Making a bootstrap see the offset charge of a Cooper-pair box with Josephson energy −4 cos φ − cos 3φ

An island has H = 4(n − g)² + V in units of e²/2C, with V = −4 cos φ − cos 3φ and offset charge g = 0.3. The phase has period 2π, and n = −i d/dφ counts Cooper pairs, with no cut-off. Bound the ground energy E₀.

Bounds, including those on ε and the shift, are rounded outwards (lower ones down, upper ones up). Gaps and percentages come from the printed numbers.

The charging energy is 4n² − 2.4n + 0.36. With u = exp(iφ), n − g has the same commutators as n, so squares alone can't prove more than the ground energy at g = 0. But charges are integers, which makes P = n(n − 1) nonnegative.

The bound that ignores the offset is min ε, where ε is the local energy of any exp F at g = 0. Take
  F = 0.69 cos φ + 0.02 cos 3φ
  ∂F = −0.69 sin φ − 0.06 sin 3φ
  ε = −0.9594 − 1.24 cos φ + 0.7866 cos 2φ − 0.28 cos 3φ + 0.1656 cos 4φ + 0.0072 cos 6φ
A sum of squares proves ε ≥ −1.81, so E₀ ≥ −1.81. On the charge states −1, 0, 1, 2,
  H = [6.76, −2, 0, −0.5; −2, 0.36, −2, 0; 0, −2, 1.96, −2; −0.5, 0, −2, 11.56],
and the vector (0.25, 1, 0.65, 0.11) gives E₀ ≤ −1.444.

Level L imposes ⟨O†O⟩ ≥ 0 on products of up to L of V's exponentials, or up to L − 1 and one charge, and ⟨O†PO⟩ ≥ 0 on products of up to L − 1. The duals are checked exactly. The gap is the distance to the best upper bound, relative to the shift E₀(g) − E₀(0) ≈ 0.0755.

L | free moments | lower bound without P | with P | gap | seconds
1 | 9 | −1.863 | −1.863 | 5.0 | 0.02
2 | 26 | −1.561 | −1.499 | 0.21 | 0.04
3 | 44 | −1.559038 | −1.483567 | 0.0010 | 0.1
4 | 62 | −1.559033349 | −1.483489464 | 6.6×10⁻⁷ | 0.4

A trial state with |n| ≤ 30 gives E₀ ≤ −1.483489414. At g = 0, the last bound without P and a similar trial state put E₀(0) in [−1.559033349, −1.559033341], so the shift lies in [0.075543877, 0.075543935]. At level 2 the heaviest term with P is about 1.4 O†PO, with O ≈ 1 − 0.2u − 0.2u⁻¹, rounded to tenths and without any smaller terms.

kept at level 3 (selected cases) | lower bound | part of the full gain
no P | −1.55904 | 0%
only ⟨P⟩ ≥ 0 | −1.55904 | 0%
⟨O†PO⟩ with up to one exponential | −1.49440 | 85.6%
everything | −1.48357 | 100%

The last optimum without P has ⟨n⟩ = g and ⟨n(n − 1)⟩ = 0.042, so ⟨P⟩ ≥ 0 by itself doesn't exclude it.

As the offset varies:

g | E₀, from level 3 and a trial state
0.1 | [−1.548519, −1.548465]
0.2 | [−1.520156, −1.520092]
0.4 | [−1.452529, −1.452507]
0.5 | [−1.4403273, −1.4403207]